Zero-point isotope shift between ¹³⁰Te¹H and ¹³⁰Te²H

The ²Π state of ¹³⁰Te¹H, not rotating and with electron spin ignored, is modelled in cm⁻¹ on the whole line by

H = −37.926 d²/dx² + V, V = 30050y² + 600y⁴ − 900y⁵, y = 1 − e⁻ˣ < 1.

Here x = 1.5(r − 1.664) for a bond length r in Å, and the reduced mass 1.0001 u gives the kinetic coefficient K = 37.926. V was fitted to CCSD(T)/def2-TZVPP energies from 1.34 to 2.34 Å (rms error 6 cm⁻¹ about its unrounded minimum) and made to keep a single well outside that range; the rounded numbers define H.

For ¹³⁰Te²H (reduced mass 1.9834 u) V is the same and K = 19.124. With E(K) the lowest eigenvalue, bound Δ = E(37.926) − E(19.124), and the rms spread of r in ¹³⁰Te¹H. All claims are about this model, not about experiment.

Bounds, including derived ones and any figure marked "at least", are rounded outwards (lower ones down, upper ones up). Percentages of Δ come from the printed bounds, and ⟨V⟩ is the printed upper bound less the kinetic energy.

Sturm's theorem gives V ≥ 29750y², a Morse curve, so at each K used below

E(K) ≥ √(29750K) − K/4.

This is 1052.73 for ¹³⁰Te¹H and 749.49 for ¹³⁰Te²H. The state exp(−px − be⁻ˣ) has kinetic energy Kp/2. For ¹³⁰Te¹H, p = 27.7 and b = 28.2 give 525.27510 and ⟨V⟩ ≈ 533.38515, so E ≤ 1058.66025, with energy variance 5.357. For ¹³⁰Te²H, p = 39.2 and b = 39.7 give 374.83040 and ⟨V⟩ ≈ 378.75545, so E ≤ 753.58585, with energy variance 1.346. From V ≥ 29700y², the next levels are at least 3098 and 2217. Temple's inequality subtracts 5.357/2039.3 and 1.346/1463.4, leaving the lower bounds 1058.65761 and 753.58492.

Subtracting gives 299 ≤ Δ ≤ 310 with the Morse bound. But H is linear in K, so E(K) is concave, and the slope Δ/18.802 lies between those of chords reaching a distance h further out on either side, to fictitious masses. Errors in E are then multiplied by 18.802/h, while curvature costs more as h grows. With h = 3, the Morse formula gives E(40.926) ≥ 1093.19 and E(16.124) ≥ 688.56, so

(1093.19 − 1058.66025)/3 ≤ Δ/18.802 ≤ (753.58585 − 688.56)/3, or 216 ≤ Δ ≤ 408.

The table repeats this with three grades of bound on E, each also calculated at the fictitious masses. The last multiplies the trial state by a sextic in y (5 ms per mass), which gives [1058.659253, 1058.659254] and [753.585454, 753.585455] for the two real ones.

Δ from | Morse | Temple | Temple, 7 functions
subtraction | [299, 310] | [305.0717, 305.0754] | [305.073798, 305.073800]
h = 10 | [232, 442] | [244, 437] | [244, 437]
h = 3 | [216, 408] | [255, 385] | [255, 385]
h = 0.8 | [117, 467] | [258, 373] | [258, 373]
h = 0.2 | [−300, 752] | [259, 370] | [259, 370]
h = 0.04 | [−2529, 2288] | [258, 369] | [260, 369]

With the Morse bound, subtraction (3.6% of Δ) beats the best chords (63%, at h = 3). With Temple's, subtraction (0.0012% of Δ) beats the best chords (36%, at h = 0.2). With 7 functions, subtraction (6.6×10⁻⁷% of Δ) beats the best chords (36%, at h = 0.04). The table's best ends give 305.073798 ≤ Δ ≤ 305.073800 cm⁻¹. The harmonic rule √30050·(√37.926 − √19.124) = 309.482 is too high by at least 4.4; less the Morse term 18.802/4 it is 304.782, too low by at least 0.29.

The slope dE/dK is ⟨−d²/dx²⟩. Chords to K = 37.926 ± 0.04, with 11 functions, put it between 13.8361 and 13.8436, so Heisenberg's inequality gives Var x ≥ 1/(4·13.8436). In the other direction, the sum rule Σₙ(Eₙ − E₀)|x₀ₙ|² = 37.926 gives Var x ≤ 37.926/(E₁ − E₀). From V ≥ 29700y², E₂ ≥ 5069, and Lehmann's method with 10 functions proves E₁ − E₀ ≥ 2061.22. Dividing by the scale 1.5 Å⁻¹, the rms spread of r in ¹³⁰Te¹H lies in [8.958, 9.044] pm. A grid solution has 9.001 pm, with 1.9% of the sum rule beyond n = 1 (both uncertified). The harmonic value 8.8852 pm is too low by at least 0.072 pm.

Gaps and ratios use the printed bounds unless stated. Intermediate decimals and uncertified values are each rounded from full precision.